The one-dimensional soft-Coulomb model of H–He–H

Four electrons on a continuous line repel by w(r) = 1/√(r² + 1), in atomic units. Fixed nuclei of charges 1, 2 and 1 at x = −3.25, −0.75 and 3.25 attract each with v(x) = −1/√((x + 3.25)² + 1) − 2/√((x + 0.75)² + 1) − 1/√((x − 3.25)² + 1). E is the lowest singlet, and E′ the second singlet. Nuclear repulsion is not included.

Bounds, including those on v, orbital energies and Onsager's cost, are rounded outwards (lower ones down, upper ones up). Gaps and the percentage recovered come from the printed numbers.

Cutting the line at ±20 with Neumann conditions can only lower E, and v ≥ −0.207 outside. With one, two, three or four electrons out there, their repulsion dropped and the rest bounded as below, the energy is at least −4.466 − 0.207 = −4.673, −3.613 − 2 × 0.207 = −4.027, −2.149 − 3 × 0.207 = −2.770 or −4 × 0.207 = −0.828. So a lower bound for |x| < 20 holds on the whole line, up to −4.673.

At the nuclei, v(−3.25) = −1 − 2/√7.25 − 1/√43.25 = −1.895, v(−0.75) = −1/√7.25 − 2 − 1/√17 = −2.614 and v(3.25) = −1/√43.25 − 2/√17 − 1 = −1.637. Inside the cuts, orbitals 1 to 5 have energies of at least −2.149, −1.596, −1.362, −1.085, −0.797. Dropping w gives E ≥ −2 × 2.149 − 2 × 1.596 = −7.490.

Onsager: w is positive definite, so the four electrons with countercharges 0.9, 1.5 and 0.9 at −3.25, −0.75 and 3.25 have energy ≥ 0, self-terms included. In place of their repulsion, v becomes −0.1/√((x + 3.25)² + 1) − 0.5/√((x + 0.75)² + 1) − 0.1/√((x − 3.25)² + 1), at a cost of ½(4 + 0.9² + 1.5² + 0.9²)w(0) + 1.35w(2.5) + 1.35w(4) + 0.81w(6.5) ≤ 4.887. The new levels inside the cuts give E ≥ −2 × 0.366 − 2 × 0.168 − 4.887 = −5.955, recovering 60% of w's effect (about 2.56).

A preliminary trial state gives E ≤ −4.92. Bazley's inequality w ≥ P[P(w + c)⁻¹P]⁻¹P − c holds for any projection P and shift c > 0. If P keeps the orbital products with energy under the cutoff −4.92 + 6c, all others stay at or above −4.92, and a finite matrix gives the bound. Projected singly, the pairs in the orbitals (1,1,2,2), even or odd under exchange, would trade means for harmonic means:
pair | number | ⟨w⟩ | 1/⟨1/(w + 0.05)⟩ − 0.05
(1,1) even | 1 | 0.732 | 0.661
(1,2) odd | 3 | 0.527 − 0.094 ≈ 0.433 | 0.385
(1,2) even | 1 | 0.527 + 0.094 ≈ 0.621 | 0.524
(2,2) even | 1 | 0.524 | 0.390
First order is about −7.490 + 0.732 + 3 × 0.433 + 0.621 + 0.524 ≈ −4.314. The cutoff −4.62 keeps 321 singlets and gives −4.940. The best trial state's main configurations in the first eight orbitals have these uncertified weights.
orbitals | energy | in that matrix's lowest state | in the best trial state
(1,1,2,3) | −2 × 2.149 − 1.596 − 1.362 = −7.256 | 0.3215 | 0.3201
(1,1,2,4) | −2 × 2.149 − 1.596 − 1.085 = −6.979 | 0.2328 | 0.2312
(1,1,2,2) | −2 × 2.149 − 2 × 1.596 = −7.490 | 0.1850 | 0.1847
(1,1,3,3) | −2 × 2.149 − 2 × 1.362 = −7.022 | 0.0868 | 0.0832
(1,1,3,5) | −2 × 2.149 − 1.362 − 0.797 = −6.457 | 0.0442 | 0.0442
(1,1,4,4) | −2 × 2.149 − 2 × 1.085 = −6.468 | 0.0291 | 0.0289
(1,1,3,4) | −2 × 2.149 − 1.362 − 1.085 = −6.745 | 0.0256 | 0.0260
all others | – | 0.0750 | 0.0817

Rayleigh–Ritz with walls at ±20 gives upper bounds, and gaps are relative to w's effect, 2.56.
c | cutoff | Neumann states | lower | upper | gap | time
0.05 | −4.62 | 321 | −4.940 | −4.926 | 0.55% | 0.62 s
0.2 | −3.72 | 1117 | −4.9329 | −4.9278 | 0.20% | 2.5 s
At the fixed cutoff −4.62, c = 0.0025 gives −4.942, c = 0.025 gives −4.941, c = 0.05 gives −4.940 and c = 0.055 gives only the omitted states' −4.62 − 6 × 0.055 = −4.95. Altogether −4.9329 ≤ E ≤ −4.9278.

The same method encloses the other state.
state | bound without w (inside the cuts) | main orbitals and weight | lower | upper | minus E
second singlet | −7.256 | (1,1,3,3), 44% | −4.7002 | −4.6955 | [0.2276, 0.2374]

Moving the three nuclei gives:
spacings | nuclear repulsion | that plus E | E′ − E
1.5, 3 | 2w(1.5) + 2w(3) + w(4.5) = 1.9588 | [−3.5086, −3.5009] | [0.2057, 0.2464]
2, 3.5 | 2w(2) + 2w(3.5) + w(5.5) = 1.6228 | [−3.5466, −3.5397] | [0.2105, 0.2284]
2.5, 4 | 2w(2.5) + 2w(4) + w(6.5) = 1.37991 | [−3.5530, −3.5478] | [0.2276, 0.2374]
3, 4.5 | 2w(3) + 2w(4.5) + w(7.5) = 1.1985 | [−3.5624, −3.5525] | [0.2590, 0.2809]
4, 5.5 | 2w(4) + 2w(5.5) + w(9.5) = 0.9475 | [−3.575, −3.563] | [0.341, 0.364]